Density-matrix conditions for 2,2′-bipyrrole in the Pariser–Parr–Pople model

The molecule is C₈H₈N₂, with the SMILES c1c[nH]c(-c2ccc[nH]2)c1. Its 10 heavy atoms, numbered in that order, have one π orbital each, and the 11 bonds are 1–2–…–9, 1–10, 4–10 and 5–9. The Hamiltonian is H = −t Σ hᵢⱼ + Σ εᵢnᵢ + U Σ nᵢ↑nᵢ↓ + Σ Vᵢⱼ(nᵢ − zᵢ)(nⱼ − zⱼ), where hᵢⱼ = Σσ (c†ᵢσ cⱼσ + h.c.) hops along a bond. Here t = 2.4 eV and U = 11.26 eV. The site energy εᵢ is −10 eV on nitrogens 3 and 9, and 0 elsewhere. The core charge zᵢ is 2 on atoms 3 and 9, and 1 elsewhere. The geometry is idealized as flat, with bonds of 1.4 Å, regular rings and radial bonds from the rings; 3–4–5–6 is trans. The last sum has each pair of atoms once. At r Å apart, Vᵢⱼ is Ohno's form U/√(1 + (Ur/14.4)²) rounded to 0.01 eV, which at the shortest distances gives 7.59 eV at 1.40 Å, 5.54 eV at 2.265 Å and 5.14 eV at 2.49 Å.

We bound E₀, the lowest energy of this finite lattice model with 12 π electrons and any spin, by minimizing ⟨H⟩ under conditions that every two-electron density matrix obeys. The dual solutions are verified in interval arithmetic.

Bounds are rounded outwards (lower ones down, upper ones up). Gaps, gains and their percentages come from the printed numbers.

The Hückel levels are −11.246, −11.009, −3.913, −3.375, −2.400, −0.806, 1.461, 2.981, 3.698 and 4.609 eV, so 12 free electrons close a shell below a gap of 2.267 eV. The best determinant found gives E₀ ≤ −39.1387 eV and a Lanczos vector of spin 0 over 44,100 determinants gives E₀ ≤ −40.2242 eV, a correlation energy of 1.0855 eV.

Averaged over spin rotations and the symmetry (1↔7, 2↔8, 3↔9, 4↔5, 6↔10), the one- and two-electron density matrices have 1355 distinct entries, which fix ⟨H⟩ and are tied by ⟨Σnᵢ⟩ = 12 and ⟨c†c(Σnᵢ − 12)⟩ = 0. Condition D asks for ⟨A†A⟩ ≥ 0 for every combination A of products cc, which gives blocks of 55 singlet and 45 triplet pairs. Alone, it lets all 66 electron pairs take the ground state of two electrons with the one-body terms divided by 11, after the products of charges are expanded. That energy is at least −7.6339 eV for a singlet and −7.6339 eV for a triplet, so E₀ ≥ 319.57 + 66×(−7.6339) = −184.2674 eV. This puts 5.86 electrons in one orbital.

Q does the same for c†c†, and G for c†c less a constant, with 100 charge and 100 spin operators. T1 and T2 ask for ⟨A†A + AA†⟩ ≥ 0 with A made of ccc or of c†cc, in which three-electron terms cancel. Here their terms lie on at most two atoms or on one of the 14 connected triples. Symmetry splits the blocks further.

conditions | largest block | seconds | E₀ ≥ | gap/correlation energy
DQ | 30 | 2.0 | −66.968 | 2464%
DG | 50 | 7.1 | −40.584 | 33%
DQG | 50 | 7.6 | −40.3753 | 14%
DQG + T1 | 59 | 9.8 | −40.3402 | 11%
DQG + T2 terms within a bond | 50 | 8.0 | −40.3753 | 14%
DQG + T2 terms on any two atoms | 140 | 12 | −40.3463 | 11%
DQG + T1 + T2 | 182 | 22 | −40.2866 | 5.7%

The optima found violate the missing conditions by these lowest eigenvalues, for A with a unit vector of coefficients over distinct products of spin orbitals.

optimum | Q (singlet, triplet) | G (charge, spin) | T1 (spin ½, 3/2) | T2 (spin ½, 3/2)
D | −4.7, −4.7 | −29, −29 | −4.4, −1.9 | −16, −14
DQ | imposed | −3.0, −0.67 | −0.50, −0.49 | −3.0, −0.66
DG | −0.034, −0.0064 | imposed | −0.012, ≥ 0 | −0.028, −0.013
DQG | imposed | imposed | −0.0031, −0.0011 | −0.0046, −0.0039
DQG + T1 | imposed | imposed | imposed | −0.0034, −0.0033

A most violated T2 operator at the DQG optimum has 18%, 62% and 20% of its weight on one, two and three atoms. Of the 0.0887 eV that T1 and T2 gain together, T1 alone brings 40% and T2 within bonds 0%. Taking one block out of DQG lowers its unrounded bound (in eV) by 22.918 for G's charge block, 0.312 for G's spin block, 0.124 for Q's singlets, 0.047 for Q's triplets, 0.035 for D's singlets and 0.001 for D's triplets. Some of the uncertified optimal moments compare with the symmetry-averaged trial state's as follows.

moment | DQ | DQG | all five | trial state
⟨n₁⟩ | 1.014 | 1.068 | 1.068 | 1.069
⟨n₂⟩ | 1.108 | 1.187 | 1.187 | 1.187
⟨n₃⟩ | 1.596 | 1.512 | 1.515 | 1.515
⟨n₄⟩ | 1.250 | 1.160 | 1.159 | 1.160
⟨n₆⟩ | 1.032 | 1.073 | 1.071 | 1.070
⟨n₁↑n₁↓⟩ | 0.014 | 0.233 | 0.239 | 0.240
⟨n₂↑n₂↓⟩ | 0.108 | 0.303 | 0.306 | 0.308
⟨n₃↑n₃↓⟩ | 0.596 | 0.548 | 0.554 | 0.555
⟨n₄↑n₄↓⟩ | 0.250 | 0.293 | 0.298 | 0.300
⟨n₆↑n₆↓⟩ | 0.032 | 0.234 | 0.239 | 0.241
⟨h₁₂⟩ | 0.078 | 1.361 | 1.365 | 1.371
⟨h₁,₁₀⟩ | 0.043 | 1.225 | 1.229 | 1.228
⟨h₂₃⟩ | 0.507 | 1.046 | 1.049 | 1.053
⟨h₃₄⟩ | 0.768 | 1.011 | 1.016 | 1.021
⟨h₄₅⟩ | 0.073 | 0.638 | 0.625 | 0.599
⟨S₁·S₂⟩ | 0.0002 | −0.252 | −0.246 | −0.245
⟨S₁·S₁₀⟩ | 0.00005 | −0.205 | −0.199 | −0.197
⟨S₂·S₃⟩ | 0.000 | −0.123 | −0.121 | −0.121
⟨S₃·S₄⟩ | 0.000 | −0.117 | −0.116 | −0.116
natural occupation 5 | 1.000 | 1.958 | 1.962 | 1.964
natural occupation 6 | 1.000 | 1.933 | 1.935 | 1.942
natural occupation 7 | 1.000 | 0.082 | 0.075 | 0.062
natural occupation 8 | 1.000 | 0.047 | 0.045 | 0.043

As the electron number N varies, the first three rungs give these lower bounds.

N | best determinant | trial spin | E₀ ≤ | DQ | DG | DQG | last gap/correlation energy
10 | −38.004 | 0 | −39.337 | −87.351 | −40.004 | −39.730 | 29%
11 | −41.405 | 1/2 | −42.413 | −79.252 | −43.207 | −42.939 | 52%
12 | −39.1387 | 0 | −40.2242 | −66.968 | −40.584 | −40.3753 | 14%
13 | −28.073 | 1/2 | −28.949 | −46.901 | −29.929 | −29.320 | 42%
14 | −11.496 | 0 | −12.437 | −23.440 | −13.285 | −12.607 | 18%